A wire with two sharp bends

A hard-walled strip of width 1 has mitred corners. Its centre line comes from infinity, turns 90° left at A, runs 3.5, turns 75° right at B, and goes on for ever. Bound the eigenvalues λₙ of −∇² below the continuum's edge π².

Bounds are rounded outwards (lower ones down, upper ones up). Gaps and binding energies come from the printed numbers.

Let the two leads start 1/4 beyond the first and last inner corners. Cut each lead off. A hard wall at the cut raises the levels. A Robin wall with the coefficient κ = √(t − ε), where t is that lead's threshold, can only lower any level that lies below the energy ε. With ε at the edge, finite elements (Lehmann–Goerisch from below, Ritz from above) bracket the count:

lead kept, in widths | Robin levels ≥ | hard levels ≤ | count | time
0 | 8.720, 9.203, 11.41 | 9.969 | 0 to 2 | 0.3 s
1/2 | 8.973, 9.382, 11.12 | 9.454, 10.07 | 1 to 2 | 0.4 s
3/2 | 9.118, 9.506, 10.56 | 9.201, 9.678, 11.31 | 2 | 0.2 s

Putting ε at each level gives the lower bounds below, and trial tails that decay at the rate κ give the upper ones. Binding is the edge minus the upper bound.

n | κ | lower | upper | binding/edge | gap/binding
1 | 0.8439 | 9.15613 | 9.15686 | 7.22% | 0.10%
2 | 0.5459 | 9.57091 | 9.57137 | 3.02% | 0.15%

So exactly two levels lie below the edge. By the same method, a lone bend has its lowest level in [9.5159, 9.5166] at 75° and [9.1690, 9.1702] at 90°. So by the upper bounds λ₁ binds 1.02 times as strongly as the sharpest bend alone. The table gives the trial probabilities (uncertified).

n | AB | both ends
1 | 51.3% | 48.7%
2 | 39.7% | 60.3%